Bounds on ground-state correlations in the symmetric periodic Anderson model on the honeycomb lattice at n = 2

Spin-½ electrons move on an infinite two-dimensional lattice with sites A and B in each cell. Each site i also has a second orbital, labelled i′. Each cell's bonds, with the far end's cell offset in brackets, are A–B, B–A(1,0), B–A(0,1). Each site has three bonds.

  H = −Σ_bonds t T_ij + Σ_sites [(U₂/2) q_i′² − v T_ii′],

with T_ij = Σ_σ (c†_iσ c_jσ + h.c.) and q_i = n_i − 1. Here t = 1, U₂ = 6 and v = 1.5. There are n = 2 electrons per site, or 4 per cell, and e is the ground-state energy per site. What can be proved about ⟨q(A00′)²⟩ and ⟨T(A00,A00′)⟩ and about other local means, in any ground state averaged over the translations and point symmetries of H? Sites are named by position, so B10 is site B of cell (1,0).

Bounds and proved ranges are rounded outwards (lower ends down, upper ends up). Percentages and ratios come from the printed numbers.

Averaging also over spin rotations and the particle–hole symmetry changes none of the means bounded here. The state's expectation values (moments) have the given density, and obey four more kinds of constraint. Minimizing and maximizing a mean over all symmetric moments that do so is a semidefinite program, whose dual certifies the range.

Positivity: ⟨O†O⟩ ≥ 0 for every O on one bond, and for all linear combinations of the following. Operators are taken from windows: those of radius 0 and 1, counted in bonds, around the sites A00 B00 hold 2 and 6 sites. The largest supplies c_i; on-site c†cc. That of radius 0 supplies S_i; {n_i, n_i², S_i S_i′, c†_i c_i′}; c_i c_i; c†_i c_j; c_i c_j; q_i c_j; S_i c_j; c†_i c_j c_j; S_i S_j; S_i b_j. Here a pair i, j is a bond; b_iσ = (2n_i,−σ − 1)c_iσ; S is the spin. Adjoints and all spin components are included, and an index may be primed. These involve 544 moments and give e ≥ −2.469.

Energy: a ground state lies below every trial state. Uncorrelated sites, filled at random so as to minimize just the on-site terms, have energy about −1.854. A Hartree–Fock state (local spins up to 0.40 per orbital, hardly any net spin) gives e ≤ −2.225. Separate strips holding 13/15 of the bonds, in matrix-product states of bond dimension 120, give e ≤ −2.316. So the moments' energy is held below −2.316.

Stationarity: ⟨[H, O]⟩ = 0 for every number-conserving O. A search among O of low degree gave 18 independent equations with no new moments. Examples follow. We write P_ij = c†_i↑ c†_i↓ c_j↓ c_j↑ + h.c., X_ij = Σ_σ (c†_iσ c_jσ + h.c.)(n_i,−σ − ½), Y_ij = Σ_σ (c†_iσ c_jσ + h.c.)(n_i,−σ − n_j,−σ)², S_ij = ½ c†_i σ c_j + h.c. (σ being the Pauli matrices) and R_kij = c†_k↑ c†_k↓ (c_i↓ c_j↑ + c_j↓ c_i↑) + h.c.
O = Σ_σ (n_i,−σ − ½) c†_iσ c_jσ − h.c., with i = A00′, j = A00, gives after merging equivalent terms
  −1.5 + 3⟨q(A00′)²⟩ + 1.5⟨T(A00,A00′)⟩ − 1.5⟨q(A00) q(A00′)⟩ + 6⟨S(A00)·S(A00′)⟩ + 3⟨P(A00,A00′)⟩ + 3⟨X(A00′,B00)⟩ = 0.
Without stationarity, the moments found at the lowest and highest ⟨q(A00′)²⟩ make it −1.05 and 1.41.
O = Σ_σ (n_i,−σ − ½) c†_iσ c_jσ − h.c., with i = A00, j = A00′, gives after merging equivalent terms
  −1.5 + 3⟨q(A00)²⟩ − 1.5⟨T(A00,A00′)⟩ − 1.5⟨q(A00) q(A00′)⟩ + 6⟨S(A00)·S(A00′)⟩ + 3⟨P(A00,A00′)⟩ + 3⟨Y(A00,A00′)⟩ − 1.5⟨q(A00) T(A00′,B00)⟩ + 6⟨S(A00)·S(A00′,B00)⟩ + 3⟨R(A00,A00′,B00)⟩ = 0.
Without stationarity, the moments found at the lowest and highest ⟨q(A00′)²⟩ make it −0.52 and 1.04.
O = Σ_σ (n_i,−σ − ½) c†_iσ c_jσ − h.c., with i = B00, j = A00, gives after merging equivalent terms
  −1 + 2⟨q(A00)²⟩ − ⟨q(A00) q(B00)⟩ + 4⟨S(A00)·S(B00)⟩ + 2⟨P(A00,B00)⟩ + 1.5⟨X(A00,B00′)⟩ + 2⟨X(A00,A01)⟩ − 0.75⟨q(B00) T(A00,B00′)⟩ + 3⟨S(B00)·S(A00,B00′)⟩ + 1.5⟨R(B00,A00,B00′)⟩ − ⟨q(B00) T(A00,A01)⟩ + 4⟨S(B00)·S(A00,A01)⟩ + 2⟨R(B00,A00,A01)⟩ = 0.

Stability: the state is a ground state of H − μN for some chemical potential μ, so ⟨O†[H − μN, O]⟩ ≥ 0. This is imposed for linear combinations of one-site operators from the window of radius 0. Particle–hole symmetry allows μ = 0, so they may add or remove particles. For Hermitian O it is the sum rule ⟨[O, [H, O]]⟩ ≥ 0:
  O = q(A00′) gives 1.5⟨T(A00,A00′)⟩ ≥ 0;
  O = q(A00) gives 1.5⟨T(A00,A00′)⟩ + 3⟨T(A00,B00)⟩ ≥ 0.

The table has the proved ranges as constraints are added, and then as some are weakened again.
constraints | ⟨q(A00′)²⟩ | ⟨T(A00,A00′)⟩ | seconds
single bonds and energy | 0.000 to 0.630 | −0.348 to 1.923 | 0.6
positivity and energy | 0.063 to 0.352 | 0.636 to 1.718 | 2
+ stationarity | 0.113 to 0.268 | 0.793 to 1.561 | 2
+ stability | 0.115 to 0.262 | 0.802 to 1.560 | 2
all four, with the mean-field ceiling −2.225 | 0.101 to 0.267 | 0.688 to 1.572 | 2
no energy ceiling | 0.099 to 0.268 | 0.645 to 1.572 | 2
no energy ceiling and no stability | 0.000 to 1.000 | −1.585 to 1.584 | 2
For ⟨q(A00′)²⟩, stationarity narrows the range by 46%, and stability then narrows it by 5.2%. With no ceiling it is 1.1 times as wide, and there stability cuts 83% of the range. For ⟨T(A00,A00′)⟩, stationarity narrows the range by 29%, and stability then narrows it by 1.3%. With no ceiling it is 1.2 times as wide, and there stability cuts 71% of the range.

With all constraints, the proved ranges are these, beside uncertified values.
mean | bonds apart | proved range | best trial state | mean field
⟨q(A00′)²⟩ | 0 | 0.115 to 0.262 | 0.230 | 0.188
⟨q(A00)²⟩ | 0 | 0.335 to 0.549 | 0.389 | 0.456
⟨T(A00,A00′)⟩ | 0 | 0.802 to 1.560 | 1.448 | 1.029
⟨T(A00,B00)⟩ | 1 | 0.496 to 0.973 | 0.555 | 0.830
⟨T(A00′,B00′)⟩ | 1 | −0.436 to 0.186 | −0.316 | −0.174
⟨S(A00)·S(A00′)⟩ | 0 | −0.434 to −0.129 | −0.392 | −0.158
⟨S(A00′)·S(B00′)⟩ | 1 | −0.437 to 0.180 | −0.093 | −0.159
⟨S(A00)·S(B00)⟩ | 1 | −0.194 to 0.016 | −0.041 | −0.087
⟨q(A00) q(A00′)⟩ | 0 | −0.217 to −0.072 | −0.190 | −0.132
⟨q(A00) q(B00)⟩ | 1 | −0.257 to 0.085 | −0.051 | −0.086
⟨q(A00′) q(B00′)⟩ | 1 | −0.023 to 0.018 | −0.003 | −0.004
⟨P(A00,A00′)⟩ | 0 | 0.072 to 0.215 | 0.190 | 0.132
⟨P(A00′,B00′)⟩ | 1 | −0.017 to 0.022 | 0.003 | 0.004
⟨P(A00,B00)⟩ | 1 | −0.067 to 0.223 | 0.051 | 0.086

The sign of the spin correlation is antiferromagnetic for ⟨S(A00)·S(A00′)⟩, and left open for ⟨S(A00′)·S(B00′)⟩ and ⟨S(A00)·S(B00)⟩. The ranges prove, for instance, ⟨q(A00)²⟩ > ⟨q(A00′)²⟩. They exclude none of the mean-field values. The energy itself is known to 33% of the 0.462 gained over the uncorrelated sites: −2.469 ≤ e ≤ −2.316.